Random springs in a harmonic square tube: the zero-point energy

Atoms of mass 1 on the infinite square tube (four legs, joined by a ring of rungs at every step) have one displacement x each. A site has 2 leg bonds and 2 rung bonds. A bond costs ½K(x_i − x_j)², with K = 1 (leg) and 2 (rung). Independently, with probability 1/3, each leg bond has its stiffness multiplied by 3.
Bound the quantum ground-state energy per atom, e, with ħ = 1.

Bounds and ranges, including those in percent, are rounded outwards (lower ends down, upper ends up). Gaps and other percentages come from the printed bounds.

Let ξ = 1 or 3 be the factor on a leg bond's stiffness, so that ξ_k = ⟨ξᵏ⟩ = 5/3, 11/3, 29/3, 83/3. With D the force-constant matrix in mass-weighted coordinates, e = ½ tr √D per atom. This is 1.16142 to 1.16146 if every ξ = 1, and 1.50871 to 1.50875 if every ξ = 3. It is jointly concave in the ξ's and, as a trace norm, jointly convex in their square roots. By Jensen's inequality, the uniform crystal with ξ = 5/3 gives e ≤ 1.2918, and that with ξ = 1.547 ≤ ⟨√ξ⟩² gives e ≥ 1.2697. Raising one ξ lowers D^(−1/2), and with it the slope of e in any other, so e is also concave in the probability. Two pure domains thus give e ≥ 2/3 × 1.16142 + 1/3 × 1.50871 ≥ 1.2771.

At most μ₀ = 1 mode per atom can have ω > 0. The moments μ_k = tr Dᵏ per atom are sums over closed walks on the springs. Staying on one has the weight K(1/m_i + 1/m_j), and stepping to another at the same atom ±K/m. Using one leg bond j times brings a factor ξ_j:
μ₁ = 4 + 2ξ₁ = 22/3
μ₂ = 24 + 16ξ₁ + 4ξ₂ + 2ξ₁² = 638/9
μ₃ = 160 + 144ξ₁ + 48ξ₂ + 24ξ₁² + 8ξ₃ + 12ξ₁ξ₂ = 2380/3
μ₄ = 1152 + 1280ξ₁ + 512ξ₂ + 352ξ₁² + 128ξ₃ + 192ξ₁ξ₂ + 16ξ₄ + 32ξ₁ξ₃ + 18ξ₂² + 4ξ₁²ξ₂ = 264386/27

Now 2e sums ω over the modes, and μ_k sums ω²ᵏ. By Hölder's inequality, e ≤ ½√(μ₀μ₁) ≤ 1.3541 and e ≥ ½√(μ₁³/μ₂) ≥ 1.1793. Polynomials that are nonnegative for ω ≥ 0 and have no odd power beyond ω, summed over the modes, do better:
(ω − 2)²(ω − 4)²(ω² + 12ω + 44) = ω⁶ − 48ω⁴ + 1200ω² − 3456ω + 2816 ≥ 0, so 6912e ≤ 2816μ₀ + 1200μ₁ − 48μ₂ + μ₃, or e ≤ 1.3031.
ω(ω − 3)⁴(ω³ + 12ω² + 52.2ω + 86.4) = ω⁸ − 37.8ω⁶ + 567ω⁴ − 5103ω² + 6998.4ω ≥ 0, so 13996.8e ≥ 5103μ₁ − 567μ₂ + 37.8μ₃ − μ₄, or e ≥ 1.2448.

Such polynomials with n double roots need the moments up to μ_2n, and the best roots are Gauss nodes. The moments are exact, from an expansion in the fluctuations of ξ with the listed number of terms.
n | μ_2n/μ_(2n−1) | terms | e ≥ | e ≤ | gap/upper bound | seconds from n − 1 to n
2 | 12.3 | 47 | 1.255 | 1.300 | 3.5% | 0.002
3 | 13.9 | 201 | 1.2697 | 1.2899 | 1.6% | 0.003
4 | 14.7 | 797 | 1.2740 | 1.2858 | 0.92% | 0.008
5 | 15.3 | 3017 | 1.2766 | 1.2840 | 0.58% | 0.02
6 | 15.7 | 11075 | 1.2780 | 1.2832 | 0.41% | 0.06
8 | 16.2 | 139622 | 1.27938 | 1.28229 | 0.23% | 1
10 | 16.5 | 1645930 | 1.28005 | 1.28192 | 0.15% | 14
In all, 1.28005 ≤ e ≤ 1.28192.

The random mixture lies 0.2% to 0.4% above two pure domains. At other probabilities, with n = 9:
probability | μ₁ | μ₂ | e ≥ | e ≤ | excess over domains
0.1 | 6.4 | 53.28 | 1.19633 | 1.19867 | 0.01% to 0.22%
0.25 | 7 | 64.5 | 1.25019 | 1.25252 | 0.1% to 0.4%
0.5 | 8 | 84 | 1.33820 | 1.34040 | 0.2% to 0.4%
0.75 | 9 | 104.5 | 1.42399 | 1.42601 | 0.1% to 0.3%
0.9 | 9.6 | 117.28 | 1.47440 | 1.47630 | 0.02% to 0.16%